A correlation in the Ising antiferromagnet in a field on the hexagonal diamond lattice

The infinite hexagonal diamond lattice has sites A, B, C and D in each cell (x,y,z). The bonds are A–B, A–B(−1,0,0), A–B(0,−1,0), A–D(0,0,−1), B–C, C–D, C–D(1,0,0), C–D(0,1,0) and their translates, where a bare letter means cell 0. Each site has a spin + or −, and δᵢⱼ is 1 for equal spins and 0 otherwise, while uᵢ is 1 for + and 0 for −. The Boltzmann weight has a factor (2/3)^δᵢⱼ for each bond and 2^uᵢ for each site. Up to a shift of the energy's zero, that is H = −ΣJσᵢσⱼ − hΣσᵢ with βJ = −0.203 and βh = 0.347. Bound ⟨δᵢⱼ⟩ on sites A and B, averaged over the lattice's symmetries, in any periodic Gibbs state.

Bounds are rounded outwards (lower ones down, upper ones up), and the gaps between them come from the printed numbers.

Averaging over lattice symmetries keeps a state Gibbs. In a Gibbs state any finite set of free sites has Boltzmann probabilities given its boundary (the Dobrushin–Lanford–Ruelle equations), but the boundary's distribution is unknown. So any quantity's average lies between its least and greatest conditional mean, and terms that average to zero by symmetry may be added to it first. The tables give these conditional means, with one boundary state for each distinct row of means, and in each ⟨X⟩ is the wanted average.

Let site 0 = A be free, with the boundary 1 = B, 2 = B(−1,0,0), 3 = B(0,−1,0), 4 = D(0,0,−1). Take X = (δ₀₁ + δ₀₂ + δ₀₃)/3, Y = u₀, V = (u₁ + u₂ + u₃ + u₄)/4 and W = (u₁ + u₂ + u₃)/3. By symmetry ⟨Y⟩ = ⟨V⟩ and ⟨Y⟩ = ⟨W⟩.
boundary | odds +:− | X | Y | V | W | X − (5/6)(Y − V) + (19/20)(Y − W) | X − (2/7)(Y − V) + (1/3)(Y − W)
++++ | 32:81 | 32/113 | 32/113 | 1 | 1 | 0.200 | 0.249
+++− | 8:9 | 8/17 | 8/17 | 3/4 | 1 | 0.200 | 0.374
++−+ | 8:9 | 25/51 | 8/17 | 3/4 | 2/3 | 0.537 | 0.505
++−− | 2:1 | 5/9 | 2/3 | 1/2 | 2/3 | 0.417 | 32/63
+−−+ | 2:1 | 4/9 | 2/3 | 1/2 | 1/3 | 0.622 | 32/63
+−−− | 9:2 | 13/33 | 9/11 | 1/4 | 1/3 | 0.381 | 0.393
−−−+ | 9:2 | 2/11 | 9/11 | 1/4 | 0 | 0.486 | 0.292
−−−− | 81:8 | 8/89 | 81/89 | 0 | 0 | 349/1780 | 0.133
X − (5/6)(Y − V) + (19/20)(Y − W) is least at −−−−, so ⟨X⟩ ≥ 349/1780. X − (2/7)(Y − V) + (1/3)(Y − W) is greatest at ++−− and +−−+, so ⟨X⟩ ≤ 32/63.

Let sites 0 = B(−1,0,0) and 1 = A be free, with the boundary 2 = A(−1,0,0), 3 = A(−1,1,0), 4 = C(−1,0,0), 5 = B, 6 = B(0,−1,0), 7 = D(0,0,−1). Take X = δ₀₁, Y = (δ₀₂ + δ₀₃ + δ₁₅ + δ₁₆)/4, V = (u₀ + u₁)/2 and W = (u₄ + u₇)/2. By symmetry ⟨X⟩ = ⟨Y⟩ and ⟨V⟩ = ⟨W⟩.
boundary | odds ++:+−:−+:−− | X | Y | V | W | X + (2/13)(X − Y) + (1/23)(V − W) | X − (11/34)(X − Y) − (3/44)(V − W)
++++++ | 256:648:648:729 | 0.4318 | 0.3963 | 0.3963 | 1 | 0.411 | 0.461
+++++− | 64:72:162:81 | 145/379 | 181/379 | 181/379 | 1/2 | 0.367 | 0.415
++++−+ | 64:72:162:81 | 145/379 | 0.429 | 181/379 | 1 | 0.353 | 0.433
++++−− | 32:16:81:18 | 50/147 | 81/196 | 23/42 | 1/2 | 0.331 | 0.361
+++−−+ | 32:16:81:18 | 50/147 | 41/147 | 23/42 | 1 | 0.32989 | 0.351
+++−−− | 288:64:729:72 | 0.3122 | 0.2116 | 0.5937 | 1/2 | 0.332 | 0.273
++−++− | 16:18:18:9 | 25/61 | 34/61 | 34/61 | 0 | 0.411 | 0.420
++−+−+ | 16:18:18:9 | 25/61 | 129/244 | 34/61 | 1/2 | 0.394 | 0.444
++−+−− | 8:4:9:2 | 10/23 | 47/92 | 29/46 | 0 | 0.450 | 0.416
++−−−+ | 8:4:9:2 | 10/23 | 9/23 | 29/46 | 1/2 | 0.447 | 0.412
++−−−− | 72:16:81:8 | 80/177 | 56/177 | 241/354 | 0 | 0.502 | 0.362
+−++−+ | 16:18:18:9 | 25/61 | 1/2 | 34/61 | 1 | 0.377 | 0.469
+−++−− | 8:4:9:2 | 10/23 | 1/2 | 29/46 | 1/2 | 0.430 | 0.447
+−+−−+ | 8:4:9:2 | 10/23 | 35/92 | 29/46 | 1 | 0.427 | 0.442
+−+−−− | 72:16:81:8 | 80/177 | 75/236 | 241/354 | 1/2 | 0.480 | 0.396
+−−+−− | 18:9:9:2 | 10/19 | 1/2 | 27/38 | 0 | 0.561 | 0.469
+−−−−+ | 18:9:9:2 | 10/19 | 15/38 | 27/38 | 1/2 | 0.556 | 0.469
+−−−−− | 162:36:81:8 | 170/287 | 0.327 | 63/82 | 0 | 0.667 | 0.454
−−+−−+ | 18:9:9:2 | 10/19 | 11/38 | 27/38 | 1 | 0.550 | 1213/2584
−−+−−− | 162:36:81:8 | 170/287 | 19/82 | 63/82 | 1/2 | 0.659 | 0.457
−−−−−− | 729:162:162:16 | 0.6969 | 0.1665 | 0.8335 | 0 | 0.815 | 0.468
X + (2/13)(X − Y) + (1/23)(V − W) is least at +++−−+, so ⟨X⟩ ≥ 0.3298. X − (11/34)(X − Y) − (3/44)(V − W) is greatest at −−+−−+, so ⟨X⟩ ≤ 1213/2584.

Using every such identity gives a linear program for the boundary states' probabilities. Each row below adds one set of free sites, which replaces any that it contains. Gaps are relative to |⟨δᵢⱼ⟩ − 1/2|, the distance from random states, which is 0.0830 at the last row's midpoint.
region added | unknowns | ⟨δᵢⱼ⟩ ≥ | ⟨δᵢⱼ⟩ ≤ | gap | time
each single site | 8 | 0.198 | 0.507 | 372% | 0.01 s
B(−1,0,0), A | 24 | 0.356 | 0.460 | 125% | 0.01 s
D(0,0,−1), A | 37 | 0.360 | 0.460 | 120% | 0.04 s
B(0,−1,0), A(1,−1,0), A | 157 | 0.386 | 0.441 | 66% | 0.1 s
B(−1,0,0), C(−1,0,0), A | 288 | 0.389 | 0.439 | 60% | 0.3 s
A, B, A(1,0,0), A(0,1,0) | 352 | 0.389 | 0.435 | 55% | 0.4 s
B(0,−1,0), A(1,−1,0), A, B, A(1,0,0) | 1,440 | 0.401 | 0.433 | 39% | 14 s
B(0,−1,0), A(1,−1,0), B(1,−1,0), A, B, A(1,0,0) | 782 | 0.401 | 0.433 | 39% | 3 s

In row 5, the range is [0.320, 0.664] from one region and its own symmetries alone, [0.338, 0.506] with identities between single sites and [0.389, 0.440] with those between pairs. The largest shifts, in total variation, that each neighbour alone can cause in a site's distribution sum to as much as 4×10/51 ≈ 0.784, so Dobrushin's criterion proves the Gibbs state unique. With the weight (2/3)^(δᵢⱼ) changed to w^(δᵢⱼ), row 5 gives [0.040, 0.372] at w = 1/3, [0.206, 0.400] at w = 1/2, [0.471, 0.481] at w = 4/5 and [0.505, 0.508] at w = 7/8.